Cutting a C₉H₇ radical with one triangle and one pentagon into fragments: lower bounds in the Hubbard model

The molecule is C₉H₇, with the SMILES [CH2]C(=C)C1=C2C=CC=C21. Its nine carbons, numbered in that order, have one π orbital each, and the 10 bonds are 1–2–3, 4–5–6–7–8–9, 2–4, 4–9 and 5–9. The Hamiltonian is H = −t Σ hᵢⱼ + U Σ nᵢ↑nᵢ↓, where hᵢⱼ = Σσ (c†ᵢσ cⱼσ + h.c.) hops along a bond. Here t = 1 and U = 4, so energies are in units of t.

We bound E₀, the lowest energy of this finite lattice model with nine π electrons, using interacting pieces of at most six atoms.

Bounds are rounded outwards (lower ones down, upper ones up), unless marked “about”. Gaps and percentages come from the printed numbers.

From above, the best determinant found gives −4.282 and a Lanczos vector of spin 1/2 over 15,876 determinants gives E₀ ≤ −5.332, with a hopping energy of −9.22. For a lower bound, put xᵢ = nᵢ − 1 and qᵢ = xᵢ²/2. Since Σxᵢ = 0, the on-site terms equal 4Σqᵢ, and any multiple μΣxᵢ can be subtracted. If H is cut into pieces, E₀ is at least the sum of their lowest eigenvalues, each taken over all electron numbers N and spins S (Anderson's bound).

Start with the stars (an atom and its neighbours). A piece that lies inside a larger one is dropped. Each term is shared equally among those of the seven pieces that contain it. Here μ = −0.6. Like pieces share a row.

piece | how many | N, S | energy ≥
−(h₁₂ + h₂₃) − 0.5h₂₄ + 4(q₁ + q₃) + 2q₂ + q₄ + 0.6(x₁ + x₃) + 0.3x₂ + 0.15x₄ | 1 | 4, 1 | −1.638
−0.5h₂₄ − (1/3)(h₄₅ + h₄₉ + h₅₉) + 2q₂ + q₄ + q₅ + q₉ + 0.3x₂ + 0.15(x₄ + x₅ + x₉) | 1 | 4, 0 | −0.993
−(1/3)(h₄₅ + h₄₉ + h₅₉) − 0.5h₅₆ + q₄ + q₅ + q₉ + (4/3)q₆ + 0.15(x₄ + x₅ + x₉) + 0.2x₆ | 2 | 4, 0 | −1.075
−0.5(h₅₆ + h₆₇) + q₅ + (4/3)(q₆ + q₇) + 0.15x₅ + 0.2(x₆ + x₇) | 2 | 3, 1/2 | −0.826
−0.5(h₆₇ + h₇₈) + (4/3)(q₆ + q₇ + q₈) + 0.2(x₆ + x₇ + x₈) | 1 | 3, 1/2 | −0.794

So E₀ ≥ −1.638 − 0.993 − 2×1.075 − 2×0.826 − 0.794 = −7.227. The pieces' ground states disagree: ⟨h₄₅⟩ is 0.44 in {2, 4, 5, 9} but 1.54 in {4, 5, 8, 9} (the symmetry-averaged trial state has 1.00), and ⟨q₄⟩ is 0.042 in {1, 2, 3, 4} but 0.130 in {2, 4, 5, 9} (the trial state has 0.136). Moving a little of a term to the piece where it contributes the higher energy raises the sum.

The next table tunes the shares, then adds a free-electron piece that spans the whole graph (its minimum is −Σ|one-electron levels|), and then lets overlapping pieces trade terms Sᵢ·Sⱼ, xᵢxⱼ and longer hops that cancel in the sum. Each entry has its own tuned μ. A linking piece is a bond that those rings miss, with its neighbours if that makes at most six.

pieces | how many | atoms in each | equal | tuned | free piece | trades | gap/hopping energy | seconds
bonds | 10 | 2 | −13.046 | −12.932 | −9.380 | −9.380 | 44% | 0.7
stars | 7 | 3–4 | −7.222 | −6.224 | −6.224 | −6.159 | 9.0% | 1.8
connected triples | 13 | 3 | −8.336 | −7.087 | −7.068 | −6.946 | 18% | 2.5
connected sets of four | 17 | 4 | −8.215 | −6.107 | −6.107 | −5.803 | 5.1% | 5.6
fused triangles and pentagons (joined in pairs where they share a bond) with linking pieces | 2 | 6 | −5.770 | −5.524 | −5.524 | −5.496 | 1.8% | 8.2
bonds with all their neighbours | 8 | 4–6 | −6.871 | −5.758 | −5.758 | −5.571 | 2.6% | 9.7

For the fused triangles and pentagons with linking pieces, the three steps remove 56%, 0% and 6% of the equal shares' gap. Without the free piece, the tuned bonds do worse than simply dropping U, which gives about −11.60.

Here is a whole certificate on the fused triangles and pentagons with linking pieces, with the shares from the column “trades” rounded. Here μ = 0.3. One piece is left with no terms. A piece's slack is its mean in the trial state less its bound.

piece | copies | N, S | energy ≥ | slack
−(h₁₂ + h₂₃ + h₂₄) − 0.5(h₄₅ + h₄₉) − 0.2h₅₉ + 4(q₁ + q₂ + q₃) + 3.4q₄ + 0.3(q₅ + q₉) − 0.3(x₁ + x₂ + x₃) + 0.1x₄ − 0.2(x₅ + x₉) − 0.1(x₄x₅ + x₄x₉) − 0.3x₅x₉ + 0.2(S₄·S₅ + S₄·S₉) + 0.4S₅·S₉ | 1 | 5, 1/2 | −2.360 | 0.106
−0.5(h₄₅ + h₄₉) − (h₅₆ + h₆₇ + h₇₈ + h₈₉) − 0.8h₅₉ + 0.6q₄ + 3.7(q₅ + q₉) + 4(q₆ + q₇ + q₈) − 0.4x₄ − 0.1(x₅ + x₉) − 0.3(x₆ + x₇ + x₈) + 0.1(x₄x₅ + x₄x₉) + 0.3x₅x₉ − 0.2(S₄·S₅ + S₄·S₉) − 0.4S₅·S₉ | 1 | 6, 0 | −3.146 | 0.068

So E₀ ≥ −2.360 − 3.146 = −5.506. The slacks add up to 0.174, which is this certificate's gap, and 61% of that lies in the piece on {1, 2, 3, 4, 5, 9}. The best entry in the table of all the cuts gives −5.496 ≤ E₀ ≤ −5.332.